Consistent marginals for a spin-½ Heisenberg strip with three sites, one triangle and one pendant spin per cell

Each cell n ∈ ℤ has spins aₙ, bₙ and cₙ of length ½ (ħ = 1), and

H = Σₙ [aₙ·bₙ + aₙ·cₙ + cₙ·aₙ₊₁ + aₙ·aₙ₊₁].

Bound the ground-state energy per cell, e, by requiring a cluster's density matrix to look translation invariant.

Gaps and percentages come from the printed, rounded numbers, unless stated otherwise.

On the consecutive sites b₁, c₁, a₂, b₂, c₂, a₃ (written b₁…a₃), sharing each term equally among its copies gives

K = a₂·b₂ + a₂·c₂ + (1/2) (c₁·a₂ + c₂·a₃) + a₂·a₃,

whose translates add up to H. The sectors of K begin at −1.183 for total spin 0 (5 multiplets), −(1 + √15)/4 ≈ −1.21825 for 1 (9), −(1 + √15)/4 ≈ −1.21825 for 2 (5) and 1 for 3 (1). So e ≥ −1.2183 (bounds are verified and rounded outwards). Averaged over translations, the true state has the same reduced density matrix (marginal) on b₁c₁a₂ and b₂c₂a₃, and minimizing ⟨K⟩ under that condition raises the bound to −1.1693. To see what matters, each row below requires one more operator to have the same mean on all its copies in the cluster. Each was picked for its gain and simplicity, from up to 13 tried at that step.

operator | copies' means in the previous optimal density matrix | e ≥ | part of the full gain so far | lost if only this row is dropped (from unrounded values)
cₙ·aₙ₊₁ | −0.25, 0.25 | −1.2009 | 36% | 42%
bₙ·cₙ | −0.15, 0.13 | −1.2009 | 36% | 65%
bₙ·aₙ₊₁ | −0.06, 0.13 | −1.1693 | 100% | 65%

The multipliers of these conditions add terms that cancel between translates. Rounded, they give the certificate

K′ = a₂·b₂ + a₂·c₂ + 0.66 c₁·a₂ + 0.34 c₂·a₃ + a₂·a₃ − 0.34 b₁·c₁ + 0.34 b₂·c₂ − 0.34 b₁·a₂ + 0.34 b₂·a₃.

The sectors of K′ begin at −1 for total spin 0, −1.168 for 1, −1.1711 for 2 and 1 for 3. So e ≥ −1.1711. The last row's −1.1693 uses the multipliers before rounding, in a separate certificate.

On a₁…a₃, equal shares give −1.3091, and equal marginals on a₁…a₂ and a₂…a₃ give −1.1346.

operator | copies' means in the previous optimal density matrix | e ≥ | part of the full gain so far | lost if only this row is dropped (from unrounded values)
cₙ·aₙ₊₁ | −0.27, −0.75 | −1.2229 | 49% | 70%
aₙ·bₙ | −0.71, −0.40 | −1.1806 | 74% | 49%
aₙ·cₙ | −0.40, −0.14 | −1.1409 | 96% | 19%
bₙ·cₙ | 0.113, 0.184 | −1.1375 | 98% | 2%

Rounded, the multipliers of these conditions give

K″ = 0.05 a₁·b₁ + 0.95 a₂·b₂ + 0.2 a₁·c₁ + 0.8 a₂·c₂ + 0.75 c₁·a₂ + 0.25 c₂·a₃ + 0.5 a₁·a₂ + 0.5 a₂·a₃ − 0.1 b₁·c₁ + 0.1 b₂·c₂.

The sectors of K″ begin at −1.1419 for total spin ½, −1.138 for 3/2, −1.127 for 5/2 and 1 for 7/2. So e ≥ −1.1419. The last row's −1.1375 uses the multipliers before rounding, and the full −1.1346 uses all the conditions, in separate certificates.

Matrix-product states of bond dimension χ give e ≤ −1.089 (χ = 2), −1.1265 (χ = 4), −1.12786 (χ = 8) and −1.12790 (χ = 16 to 32). The best product state found has −0.62500, so the correlation energy is about 0.50290. The table's three lower bounds impose no condition, equal means for the terms of H, and equal marginals. The gap from the third to −1.12790 is given relative to the correlation energy.

best cluster tried of each length | states | no condition | terms of H | marginals | gap | time
a₁…a₂ | 16 | −1.5 | −1.5 | −1.5 | 74% | 0.03 s
c₁…a₃ | 32 | −1.2183 | −1.2009 | −1.2009 | 15% | 0.02 s
b₁…a₃ | 64 | −1.2183 | −1.2009 | −1.1693 | 8.2% | 0.03 s
a₁…a₃ | 128 | −1.3091 | −1.1409 | −1.1346 | 1.3% | 0.08 s
a₁…b₃ | 256 | −1.208 | −1.1407 | −1.1319 | 0.80% | 0.1 s
b₁…a₄ | 512 | −1.222 | −1.1376 | −1.1303 | 0.48% | 0.1 s
a₁…a₄ | 1024 | −1.250 | −1.1318 | −1.12864 | 0.15% | 0.4 s
c₁…a₅ | 2048 | −1.204 | −1.1313 | −1.12821 | 0.062% | 1 s
b₁…a₅ | 4096 | −1.204 | −1.1313 | −1.12806 | 0.032% | 10 s

Hence −1.12806 ≤ e ≤ −1.12790. The lower bound comes from the marginals on b₁…a₅, by a separate certificate that is not printed. On b₁…a₅, operators outside H close 95% of the gap left at −1.1313.

uncertified mean | optimum on 6 spins | on 12 | trial state
aₙ·bₙ | −0.511 | −0.553 | −0.553
aₙ·cₙ | −0.312 | −0.276 | −0.277
cₙ·aₙ₊₁ | −0.265 | −0.276 | −0.277
aₙ·aₙ₊₁ | −0.081 | −0.023 | −0.021
bₙ·cₙ | 0.216 | 0.192 | 0.192
bₙ·aₙ₊₁ | −0.042 | 0.001 | −0.0004